Bounds from closed walks for the Hubbard model on a chain with hexagons and four sites per cell at n = 1

Spin-½ electrons move on an infinite one-dimensional lattice with sites A, B, C and D in each cell. Each cell's bonds, with the far end's cell offset in brackets, are of five types:
  α: A–B, with t = 1
  β: B–D, with t = 1
  γ: C–D, with t = 1
  δ: A–A(1), with t = 1
  ζ: D–D(1), with t = 0.5
Coordination numbers are 3 for A, 2 for B, 1 for C, and 4 for D.

  H = −Σ_bonds t T_ij + Σ_sites U d_i,

with T_ij = Σ_σ (c†_iσ c_jσ + h.c.), n_i = n_i↑ + n_i↓ and d_i = n_i↑ n_i↓. Here U = 8. There is n = 1 electron per site, and e is the ground-state energy per site. What do closed walks prove about e and ⟨d⟩?

Bounds are rounded outwards (lower ones down, upper ones up). Gaps come from the printed bounds, as does the percentage after “at least”, which is rounded down.

The Langer–Mattis bound. The lattice is bipartite, so averaging over particle–hole conjugation makes every ⟨n_iσ⟩ = ½. Then b_iσ = (2n_i,−σ − 1)c_iσ has {b, b†} = 1 and ⟨{c, b†}⟩ = 0, so c and b obey Pauli's principle as two orbitals would. Since d = (c†b + b†c)/4 + n_σ/2, H is quadratic in them apart from U/4 per site, and a level ε of the hopping matrix gives the block [[ε, 1], [1, 0]] for each spin. Filling the negative levels gives
  e ≥ 2 − avg √(ε² + 4),
where avg is the mean over that matrix's spectrum. The Fermi sea in a staggered magnetic field ±Δ has ⟨d_i⟩ = ¼ − m_i², m_i being its staggered shift of ⟨n_i↑⟩. With |U|m² ≥ 2Δm − Δ²/|U|,
  e ≤ 2 + Δ²/8 − avg √(ε² + Δ²).

At wave number k the levels solve ε⁴ + (3 cos k)ε³ − (2 − cos 2k)ε² − (5 cos k)ε + 1 = 0. Let w count the walks of j steps to each site, weighted by the product of their t. Then Σw², averaged over the start, is M_2j = avg ε^2j.
  From A, by j:
    1: 1 on A(−1), B, A(1). Σw² = 3.
    2: 3 on A; 1 on A(−2), B(−1), D, B(1), A(2). Σw² = 14.
    3: 5 on A(−1), A(1); 4 on B; 1.5 on D(−1), D(1); 1 on A(−3), B(−2), C, B(2), A(3). Σw² = 75.5.
    4: 14 on A; 7 on A(−2), A(2); 6.5 on B(−1), D, B(1); 1.75 on D(−2), D(2); 1.5 on C(−1), C(1); 1 on A(−4), B(−3), B(3), A(4). Σw² = 435.375.
  From B, by j:
    1: 1 on A, D. Σw² = 2.
    2: 2 on B; 1 on A(−1), C, A(1); 0.5 on D(−1), D(1). Σw² = 7.5.
    3: 4 on A; 3.5 on D; 1.5 on B(−1), B(1); 1 on A(−2), A(2); 0.5 on C(−1), C(1); 0.25 on D(−2), D(2). Σw² = 35.375.
    4: 7.5 on B; 6.5 on A(−1), A(1); 3.875 on D(−1), D(1); 3.5 on C; 1.25 on B(−2), B(2); 1 on A(−3), A(3); 0.25 on C(−2), C(2); 0.125 on D(−3), D(3). Σw² = 188.3125.
  From C, by j:
    1: 1 on D. Σw² = 1.
    2: 1 on B, C; 0.5 on D(−1), D(1). Σw² = 2.5.
    3: 2.5 on D; 1 on A; 0.5 on B(−1), C(−1), B(1), C(1); 0.25 on D(−2), D(2). Σw² = 8.375.
    4: 3.5 on B; 2.5 on C; 2.375 on D(−1), D(1); 1.5 on A(−1), A(1); 0.25 on B(−2), C(−2), B(2), C(2); 0.125 on D(−3), D(3). Σw² = 34.5625.
    5: 8.375 on D; 6.5 on A; 3.875 on B(−1), B(1); 2.375 on C(−1), C(1); 1.75 on A(−2), D(−2), A(2), D(2); 0.125 on B(−3), C(−3), B(3), C(3); 0.0625 on D(−4), D(4). Σw² = 21251/128.
  From D, by j:
    1: 1 on B, C; 0.5 on D(−1), D(1). Σw² = 2.5.
    2: 2.5 on D; 1 on A; 0.5 on B(−1), C(−1), B(1), C(1); 0.25 on D(−2), D(2). Σw² = 8.375.
    3: 3.5 on B; 2.5 on C; 2.375 on D(−1), D(1); 1.5 on A(−1), A(1); 0.25 on B(−2), C(−2), B(2), C(2); 0.125 on D(−3), D(3). Σw² = 34.5625.
    4: 8.375 on D; 6.5 on A; 3.875 on B(−1), B(1); 2.375 on C(−1), C(1); 1.75 on A(−2), D(−2), A(2), D(2); 0.125 on B(−3), C(−3), B(3), C(3); 0.0625 on D(−4), D(4). Σw² = 21251/128.
Carried on to j = 6, this gives M_2 = (3 + 2 + 1 + 2.5)/4 = 2.125, M_4 = (14 + 7.5 + 2.5 + 8.375)/4 = 8.09375, M_6 = (75.5 + 35.375 + 8.375 + 34.5625)/4 = 38.453125, M_8 ≈ 206.07, M_10 ≈ 1179.5 and M_12 ≈ 7008.2. Numbers marked ≈ are rounded from exact fractions, which the later steps use.

In x = ε², the square root has negative even derivatives and positive odd ones. So Gauss's quadrature overestimates its mean, and Radau's, with an extra node at x = 0, underestimates it.
  One Gauss node, at M_2: e ≥ 2 − √(2.125 + 4) ≥ −0.4749.
  One Radau node, at M_4/M_2 = 259/68 with weight M_2²/M_4 = 289/518, and Δ = 3.7: 2 + 1.71125 − (229/518) × 3.7 − (289/518)√(259/68 + 13.69) gives e ≤ −0.2583.
More nodes are zeros of the orthogonal polynomials P_(j+1) = εP_j − a_j P_(j−1), with a_j = 2.125, 229/136, 16593/7786, ≈1.8769, ≈1.2401, ≈1.8966. An equation with ≈ has rounded coefficients, and the nodes solve the exact one. Each sum is of weight × square root, and its bound is certified from unrounded values.
  Gauss, to M_6: 3664x² − 21764x + 16593 = 0 at 0.89824 and 5.04172; 0.70393 × 2.21320 + 0.29607 × 3.00695 ≈ 2.44821, so e ≥ −0.4483.
  Radau, to M_8, Δ = 3.7: x² − 7.8169x + 11.677 ≈ 0 at 2.01149 and 5.80537; 0.27064 × 3.70000 + 0.55595 × 3.96251 + 0.17341 × 4.41536 ≈ 3.96999, so e ≤ −0.2587.
  Gauss, to M_10: x³ − 9.057x² + 19.044x − 5.6161 ≈ 0 at 0.35133, 2.63181 and 6.07386; 0.42754 × 2.08598 + 0.43644 × 2.57523 + 0.13602 × 3.17393 ≈ 2.44749, so e ≥ −0.4475.
  Radau, to M_12, Δ = 3.7: x³ − 10.954x² + 33.87x − 27.764 ≈ 0 at 1.30463, 3.41218 and 6.23682; 0.21589 × 3.70000 + 0.41139 × 3.87229 + 0.26067 × 4.13548 + 0.11205 × 4.46395 ≈ 3.97000, so e ≤ −0.2587.
Walks of 16, 24 or 32 steps give −0.4475 ≤ e ≤ −0.2587, in <0.1 s. By Radau's rule the lower formula is at most −0.4474.

Anderson's bound instead spreads one cell of H − μN over equivalent terms of an operator h on the sites A0 B0 C0 D0 A1 D1, numbered from 1, and takes its lowest level over all particle numbers. Sites are named by position, so B1 is site B of cell 1. The best weights, at μ = 4, round to
  h = −T_12 − T_24 − T_34 − T_15 − 0.5 T_46 + 8.25 d_1 − 0.25 d_5 + 8 d_2 + 8 d_3 + 8.08 d_4 − 0.08 d_6 − 4.13 n_1 + 0.13 n_5 − 4 n_2 − 4 n_3 − 4.04 n_4 + 0.04 n_6.
With 0, 1, 2, … electrons the lowest levels are about 0.00, −5.70, −10.67, −14.56, −17.58, −17.830, −17.830, −17.830, −17.57, −14.55, −10.66, −5.69, 0.00. The proved minimum gives e ≥ [−17.8299 + 4 × 4]/4 ≥ −0.4575.
Below, U varies, and the best bounds' gap is relative to |upper bound|.
U | Langer–Mattis | cluster | upper bound | gap
2 | −0.9084 | −1.0187 | −0.7854 | 16%
4 | −0.6897 | −0.7497 | −0.4836 | 43%
8 | −0.4475 | −0.4575 | −0.2587 | 73%
16 | −0.2518 | −0.2457 | −0.1318 | 86%
32 | −0.1310 | −0.1256 | −0.0662 | 90%
The cluster is better at U = 16 and 32. At large U the two formulas tend to −4.25/|U| and −2.125/|U|.

At U = 8, a matrix-product state of bond dimension 100 improves the upper bound to −0.3346, so at least 40% of the gap between the two 32-step bounds lies on the upper side. Thus −0.4475 ≤ e ≤ −0.3346. The lower bound comes from walks of 32 steps, by a separate certificate that is not shown. Since e is concave in U with slope ⟨d⟩, the chord to U = 16 gives ⟨d⟩ ≥ (−0.2457 + 0.3346)/8 ≥ 0.011, and that to U = 4 gives ⟨d⟩ ≤ (−0.3346 + 0.6897)/4 ≤ 0.089. Uncertified, the lower formula's slope is 0.041, and the best trial state has 0.038.